Temple's bound for BeHeH₃⁸⁺ as a piece of the face-centred cubic lattice

Nuclei 1–5, of charges 4, 1, 1, 1, 2, are fixed at (0,0,0), (0,1,1), (1,1,0), (2,1,1) and (3,2,1), in units of 1/√2. An electron in ℝ³, at distances r₁, …, r₅ from them, has H = −½Δ − 4/r₁ − 1/r₂ − 1/r₃ − 1/r₄ − 2/r₅ in atomic units. We enclose its ground energy E from a trial function's mean ⟨H⟩ and variance σ².

Bounds are rounded outwards (lower ones down, upper ones up), and gaps come from the printed numbers. Each basis's ⟨H⟩ and Eckart's numerator are rounded up, and ρ and Eckart's denominator down.

The point group is C₁, and no two sites are equivalent. The distances, which the sums use unrounded, are
site | to 1 | to 2 | to 3 | to 4 | to 5 | others' charge/distance, summed | ⟨H⟩ in its 1s orbital
1 | 0 | 1 | 1 | 1.73 | 2.65 | 3.33 | −11.3
2 | 1 | 0 | 1 | 1.41 | 2.24 | 6.60 | −5.61
3 | 1 | 1 | 0 | 1 | 1.73 | 7.15 | −5.93
4 | 1.73 | 1.41 | 1 | 0 | 1 | 6.02 | −5.41
5 | 2.65 | 2.24 | 1.73 | 1 | 0 | 3.54 | −5.48

If ρ is at most the next level, then ⟨(H−E)(H−ρ)⟩ ≥ 0, so E ≥ ⟨H⟩ − σ²/(ρ − ⟨H⟩) once ⟨H⟩ < ρ. Birman–Schwinger with N Sturmian shells on each of the 5 sites and a bounded tail certifies these floors under the first three levels:
N | lowest | second | third | time
2 | −16.1 | −9.48 | −8.17 | 20 ms
4 | −13.0 | −7.01 | −6.34 | 40 ms
6 | −12.1 | −6.81 | −5.83 | 0.2 s
8 | −11.8 | −6.75 | −5.72 | 1.2 s
9 | −11.64 | −6.726 | −5.691 | 2.5 s
So take ρ = −6.73.

As a first trial function u, add up
3e^(−1.5r₁²) + 10e^(−12r₁²).
With T = −½Δ and V = T − H, normalized u has ⟨T⟩ = 6.34, ⟨V⟩ = 17.14, ‖Tu‖² = 133.5, 2⟨Tu,Vu⟩ = 401.4 and ⟨V²⟩ = 457.5. So ⟨H⟩ is in [−10.80, −10.79] and σ² = ‖Hu‖² − ⟨H⟩² ≈ 133.5 − 401.4 + 457.5 − 116.6, from unrounded integrals, is at most 73.0, which gives E ≥ −10.80 − 73.0/4.06 ≥ −28.8.

Now give each site Gaussians with exponents 0.3×2.5ʲ, j = 0–31 for s, 1–10 for p, 1–6 for d and 2–4 for f; the interval integrals take 7.7 s. Temple uses the Ritz vector, and Lehmann's bound is Temple's maximized over the basis, which grows in j or in angular momentum, whichever gives the smaller σ². The split is the percentage of σ² within 0.03 of a site, from 0.03 to 0.3, and beyond 0.3 (uncertified).
basis | size | ⟨H⟩ | σ² ≤ | split | Temple | Lehmann | its gap/(−E)
s, j≤3 | 20 | −10.45 | 59.2 | 35/55/10 | −26.4 | −16.5 | 53%
s, j≤6 | 35 | −11.32 | 50.5 | 85/14/1 | −22.4 | −15.0 | 32%
s, j≤10 | 55 | −11.35 | 10.7 | 96/2/2 | −13.7 | −13.0 | 14%
s, j≤15 | 80 | −11.356 | 1.37 | 79/4/17 | −11.66 | −11.64 | 2.5%
s, j≤20 | 105 | −11.3561 | 0.397 | 29/12/59 | −11.442 | −11.425 | 0.61%
sp, j≤20 | 255 | −11.3818 | 0.132 | 84/3/13 | −11.411 | −11.409 | 0.24%
sp, j≤25 | 280 | −11.38188 | 0.0324 | 37/11/52 | −11.3889 | −11.3877 | 0.051%
spd, j≤25 | 430 | −11.38259 | 0.0126 | 89/2/9 | −11.3853 | −11.3852 | 0.023%
spd, j≤31 | 460 | −11.382595 | 0.00218 | 38/11/51 | −11.38307 | −11.38300 | 0.0036%
spdf, j≤31 | 565 | −11.382611 | 0.00140 | 54/9/37 | −11.38292 | −11.38289 | 0.0025%
In the last row Temple's bound is 0.00140/4.65 ≈ 0.00030 under ⟨H⟩, and beats the Sturmian floor −11.64.

Raising the top exponent from 2861 to 279397 divides σ² by 7.8 and lifts Temple's bound by 2.0, while the unrounded ⟨H⟩ moves by 0.0001. A missing cusp costs variance in proportion to (charge × ψ)² at the site. The best ψ has |ψ| = 4.5 at {1}, |ψ| = 0.16 at {2}, |ψ| = 0.18 at {3}, |ψ| = 0.016 at {4} and |ψ| = 0.0013 at {5}, which, counting every site, predicts shares of 100%, <1%, <1%, <1% and <1%; within 0.03 of the sites, the row s, j≤10 has 100%, <1%, <1%, <1% and <1%. In the row s, j≤6, Lehmann's vector cuts Temple's error, measured from −11.382611, 3.0-fold although only 27% of it is the wanted state; 68% is the last row's second Ritz state, at −6.68.

Leaving out some of the 565 functions moves the two unrounded bounds as follows:
left out | ⟨H⟩ rises by | Lehmann falls by
j>10 | 0.00014 | 0.62
exponents up to 0.75 | 0.00031 | 0.00046
p | 0.0053 | 0.0077
d | 0.00053 | 0.0020
f | 1.6×10⁻⁵ | 0.00010
those on {1} | 1.7 | 1.6
those on {2} | 0.00052 | 0.0025
those on {3} | 0.00064 | 0.0019
those on {4} | 6.3×10⁻⁶ | 2.7×10⁻⁵
those on {5} | 4.4×10⁻⁷ | 1.8×10⁻⁶

With ρ = −9.48 from N = 2, Temple's last gap would be 0.00074 in place of 0.00030. Lehmann's method with two levels under ρ = −5.7 gives E ≥ −11.38284. Its floor for the second level, with the second Ritz value, puts that level in [−6.68204, −6.68166], which is [4.70057, 4.70118] above E. By Eckart's inequality, at most (⟨H⟩ − E)/(ρ − E) ≤ 0.00023/4.65 ≤ 5.0×10⁻⁵ of the last Ritz vector's squared norm lies outside the true state. Altogether −11.38284 ≤ E ≤ −11.382611.